A random-field ferromagnet on the honeycomb lattice, repeating every 24 sites

The infinite honeycomb lattice consists of the integer points (x, y) with x − y not divisible by 3, with metric R² = x² + xy + y². Spins σ = ±1 have H = −Σ J σσ′ − Σ η σ, with bonds on the pairs at R² = 1. The couplings have periods (4,4) and (−3,6). A cell's sites are a (1,0), b (0,1), c (2,1), d (0,2), e (1,2), f (3,2), g (−1,3), h (1,3), i (2,3), j (4,3), k (−1,4), l (0,4), m (2,4), n (3,4), o (−2,5), p (0,5), q (1,5), r (3,5), s (−1,6), t (1,6), u (2,6), v (0,7), w (2,7), x (1,8). Two letters name a bond, which may cross into the next cell. Unless listed, J = 1 and η = 0.

Sample 1: η = −1 on r; η = 1 on a, j, u, x; η = −2 on e; η = 2 on b, d; η = −3 on m, n, o, p, t; η = 3 on c, k, q.
Sample 2: η = −1 on a, h, n, p, x; η = 1 on e, l, o, t; η = −2 on d, s; η = 2 on b, v; η = −3 on j; η = 3 on c, f, w.
Sample 3: η = −1 on r; η = 1 on g, n, v; η = −2 on e, u, w; η = 2 on p, s; η = −3 on l, t; η = 3 on f, h.
Sample 4: η = 1 on f, m, n; η = −2 on r; η = 2 on e, g, s; η = −3 on k, l, o, w.

Bound each sample's ground-state energy per cell, E₀, over all configurations of the infinite lattice.

Per cell, E = −S + 2W, where S is the sum of the strengths |J| and |η|, and W is that sum over the broken (positive) terms. A path of bonds between opposite fields, written [a…b], must break a bond or an end's field. If such paths are weighted so that those through each term add to at most its strength, their total weight is at most W. Those tried here repeat no letter and have at most 6 terms.

Sample 1 has S = 71. Its shortest candidates have 3 terms ([ao], [br], [ce], [de], [jn], [jo], [ko], [mq], [pq], [qt], [ru], [tu]), and the best weights give W ≥ 10. Breaking ao, br, ce, de, ko, mq, pq, qt, j, u in every cell (a single letter is a field) would pay for these, but gives [asp] no break. Allowing up to 4, 5, 6 terms (27, 52, 127 candidates) gives 14, 14, 15.
The certificate puts weight 1 on [ao], [ce], [de], [jn], [ko], [mq], [pq], [qt], [ru], [brn], [csp], [cvt], [klp], [ojx], [kgwut]. So E₀ ≥ −71 + 2·15 = −41.
Setting σ = +1 only on a, b, c, d, g, k, s breaks ao, br, ce, cv, de, gw, kl, ko, ps, j, q, u, x, so W = 15 and E₀ = −41. The shortest paths proved 67% of W. A ground state can break terms with spare strength only at zero density, and here these are ab, as, bd, dg, eh, fi, fv, fx, hi, hl, im, mn, wx, b, d, m, n.

Sample 2 has S = 65. Its shortest candidates have 3 terms ([ab], [ao], [bd], [cs], [de], [eh], [fx], [hl], [jo], [lp], [wx]), and the best weights give W ≥ 7. Breaking bd, cs, a, e, l, o, x in every cell would pay for these, but gives [bas] no break. Allowing up to 4, 5 terms (29, 66 candidates) gives 11, 12.
The certificate puts weight 1 on [ab], [cs], [de], [fx], [jo], [lp], [ceh], [dgw], [jxw], [brnj], [fimn], [spqt]. So E₀ ≥ −65 + 2·12 = −41.
Setting σ = +1 on the whole cell breaks a, d, h, j, n, p, s, x, so W = 12 and E₀ = −41. The shortest paths proved 58% of W. Strength is spare on ao, as, bd, cv, fv, gk, hi, hl, kl, ko, mq, ru, tu, tv, uw, c, f, v, w.

Sample 3 has S = 62. Its shortest candidates have 3 terms ([eh], [gw], [hl], [lp], [nr], [tv]), and the best weights give W ≥ 6. Breaking eh, gw, hl, lp, nr, tv in every cell would pay for these, but gives [ecs] no break. Allowing up to 4, 5, 6 terms (17, 38, 83 candidates) gives 9, 10, 11.
The certificate puts weight 1 on [eh], [gw], [hl], [lp], [tv], [ecs], [fxw], [pqt], [fimnr], [lkojn], [sabru]. So E₀ ≥ −62 + 2·11 = −40.
Setting σ = +1 only on c, f, h, i, m, n, p, q, s, v breaks as, ce, eh, fx, hl, jn, lp, nr, qt, tv, g, so W = 11 and E₀ = −40. The shortest paths proved 55% of W. Strength is spare on ao, bd, cv, de, dg, fv, gk, hi, jx, mq, ps, tu, uw, f, h, t, u.

Sample 4 has S = 59. Its shortest candidates have 3 terms ([gk], [gw], [nr]), and the best weights give W ≥ 3. Breaking gk, gw, nr in every cell would pay for these, but gives [ehl] no break. Allowing up to 4, 5 terms (11, 28 candidates) gives 8, 9.
The certificate puts weight 1 on [gk], [gw], [nr], [ehl], [fxw], [lps], [oas], [edbr], [mnjo]. So E₀ ≥ −59 + 2·9 = −41.
Setting σ = −1 on the whole cell breaks e, f, g, m, n, s, so W = 9 and E₀ = −41. The shortest paths proved 33% of W. Strength is spare on ab, ce, cs, cv, dg, fi, fv, hi, im, jx, kl, ko, mq, pq, qt, ru, tu, tv, uw, k, l, o, w.

All this took 0.1 s, with the cell's paths already listed.